Bounds on the spin states of a dimer of edge-sharing t₂g ions with eight electrons

The cluster has six orbitals and eight electrons, with model parameters in eV:
- ion A: orbitals xz, yz and xy at ε = 0, with xz and yz raised by 0.5; U = 4, J = 0.8
- ion B: orbitals xz, yz and xy at ε = −0.5, with xz and yz raised by 0.5; U = 4, J = 0.8
Each atom has Σ εᵢnᵢ + U Σ nᵢ↑nᵢ↓, plus Kanamori's (U − 5J/2)nᵢnⱼ − 2J Sᵢ·Sⱼ + J(c†ᵢ↑c†ᵢ↓cⱼ↓cⱼ↑ + h.c.) for each pair of its orbitals. The hopping −t Σσ (c†ᵢσ cⱼσ + h.c.) has t = 0.8 for A(xy)–B(xy); t = −0.2 for A(xz)–B(yz) and A(yz)–B(xz).

E(S) is this finite model's lowest energy with total spin S, measured from 27.2 eV, the rounded minimum without hopping. Which spin is lowest, and how much of the Hilbert space does a proof need?

Bounds are rounded outwards (lower ones down, upper ones up, after a tiny safety margin that can shift even round values). Unless stated otherwise, differences and percentages come from the printed numbers.

Write n(s) for an atom with n electrons and spin s. The atomic multiplets used below are
- A: 3(3/2) at 5.8; 3(1/2) at 8.057 and 9.943; 4(1) at 14.6 and 15.1; 4(0) at 16.7; 5(1/2) at 25.5
- B: 3(3/2) at 4.3; 3(1/2) at 6.557 and 8.443; 4(1) at 12.6 and 13.1; 4(0) at 14.2 and 14.7; 5(1/2) at 23

Sort the states of spin S into classes by the multiplet on each atom. If a state's parts have lengths xₖ, then ⟨H⟩ ≥ Σ fₖxₖ² − 2Σ τₖₗxₖxₗ, where fₖ is class k's atomic energy and τₖₗ, for l < k, is the norm of the hopping between two classes. So this comparison matrix's lowest eigenvalue bounds E(S) from below. H also conserves the parity of the electron count in each of {A(xz), B(yz)}, {A(yz), B(xz)} and {A(xy), B(xy)}, so each parity sector can have its own matrix, and E(S) is at least the least of their bounds. Numerically a lowest state lies in (even, even, even) for S = 0 and 1 and (odd, even, odd) for S = 2. There the matrix has 26 classes for S = 0, 14 classes for S = 1 and four classes for S = 2, of which the table lists the main ones.

class | A B | f | τ to earlier rows, S = 0 | τ to earlier rows, S = 1 | τ to earlier rows, S = 2 | x² at the bound, S = 0 | true weight
1 | 4(1) 4(1) | 0 | – | – | no such state | 0.943 | 0.987
2 | 4(1) 4(1) | 14.6 + 13.1 − 27.2 = 0.5 | no such state | no such state | – | – | –
3 | 4(1) 4(1) | 15.1 + 12.6 − 27.2 = 0.5 | no such state | no such state | – | – | –
4 | 4(1) 4(1) | 1 | – | – | no such state | 0.031 | 0.001
5 | 3(3/2) 5(1/2) | 1.6 | no such state | no such state | 0.800 to 2, 0.200 to 3 | – | –
6 | 4(1) 4(0) | 1.6 | no such state | – | no such state | – | –
7 | 4(0) 4(1) | 2.6 | no such state | – | no such state | – | –
8 | 4(1) 4(0) | 2.6 | no such state | – | no such state | – | –
9 | 5(1/2) 3(3/2) | 2.6 | no such state | no such state | 0.200 to 2, 0.800 to 3 | – | –
10 | 3(1/2) 5(1/2) | 3.857 | 0.303 to 1, 0.475 to 4 | 0.247 to 1, 0.388 to 4, 0.175 to 6, 0.274 to 7, 0.274 to 8 | no such state | 0.010 | 0.007
11 | 4(0) 4(0) | 4.2 | 0.274 to 10 | no such state | no such state | 0.0007 | 0.00002
12 | 5(1/2) 3(1/2) | 4.857 | 0.303 to 1, 0.475 to 4, 0.274 to 11 | 0.247 to 1, 0.388 to 4, 0.175 to 6, 0.274 to 7, 0.274 to 8 | no such state | 0.007 | 0.004
13 | 3(1/2) 5(1/2) | 5.743 | 0.168 to 1, 0.857 to 4, 0.495 to 11 | 0.137 to 1, 0.700 to 4, 0.0970 to 6, 0.495 to 7, 0.495 to 8 | no such state | 0.003 | 0.0006
14 | 5(1/2) 3(1/2) | 6.743 | 0.168 to 1, 0.857 to 4, 0.495 to 11 | 0.137 to 1, 0.700 to 4, 0.0970 to 6, 0.495 to 7, 0.495 to 8 | no such state | 0.003 | 0.0004
the rest | … | … | … | … | … | 0.002 | 0.0002

With their entries unrounded, the whole matrices' lowest eigenvalues are at least −0.0758, −0.0468 and −0.0157. Next, keep all states below a cut in f. Alone they give an upper bound. Keeping their coupling to the rest, whose own block is replaced by floors from its comparison matrix, gives a lower bound. For S = 0 the cuts keep 5, 9, 70 and 93 of 105 states. The last row is a verified diagonalization, and the others took 0.5 s in all.

method | E(0) | E(1) | E(2)
classes by charge alone | ≥ −0.688 | ≥ −1.114 | ≥ −0.536
classes by multiplet | ≥ −0.076 | ≥ −0.051 | ≥ −0.016
classes by multiplet and parity | ≥ −0.076 | ≥ −0.047 | ≥ −0.016
cut at 1 eV | [−0.076, 0.001] | [−0.047, 0.001] | [−0.016, 0.001]
cut at 3 eV | [−0.076, 0.001] | [−0.035, 0.001] | [−0.016, −0.015]
cut at 6 eV | [−0.053, −0.050] | [−0.035, −0.032] | [−0.016, −0.015]
cut at 10 eV | [−0.053, −0.052] | [−0.035, −0.034] | [−0.016, −0.015]
all states | [−0.0528, −0.0527] | [−0.0347, −0.0346] | [−0.0157, −0.0156]

For S = 0 the multiplet bound in the sector shown misses the last row's upper end by 0.0231 eV, or 44% of |E(0)|, which measures the gain from hopping. Making the true state's couplings between classes all negative accounts for 88% of the unrounded slack; that part is interference around loops of classes. The ground state is a singlet, and the triplet is 18.0 to 18.2 meV higher. Given its upper bound, the rows down to classes by multiplet already exclude the other spins shown. Successive intervals from S = 0 are in the ratio 1 : 1.05, where a Heisenberg coupling gives 1 : 2 and pure double exchange gives equal ones.

With every hopping scaled, the bound by multiplet and parity and a numerical eigenvector give these brackets.

factor | E(0) | E(1) | E(2) | width/|E(0)|
0.25 | [−0.00330, −0.00324] | [−0.00220, −0.00215] | [−0.00001, 0.00001] | –
0.5 | [−0.01399, −0.01299] | [−0.00921, −0.00863] | [−0.00001, 0.00001] | 7.7%
1.5 | [−0.345, −0.127] | [−0.606, −0.210] | [−0.44070, −0.44069] | 172%
2 | [−1.021, −0.580] | [−1.354, −0.682] | [−0.89493, −0.89492] | 76%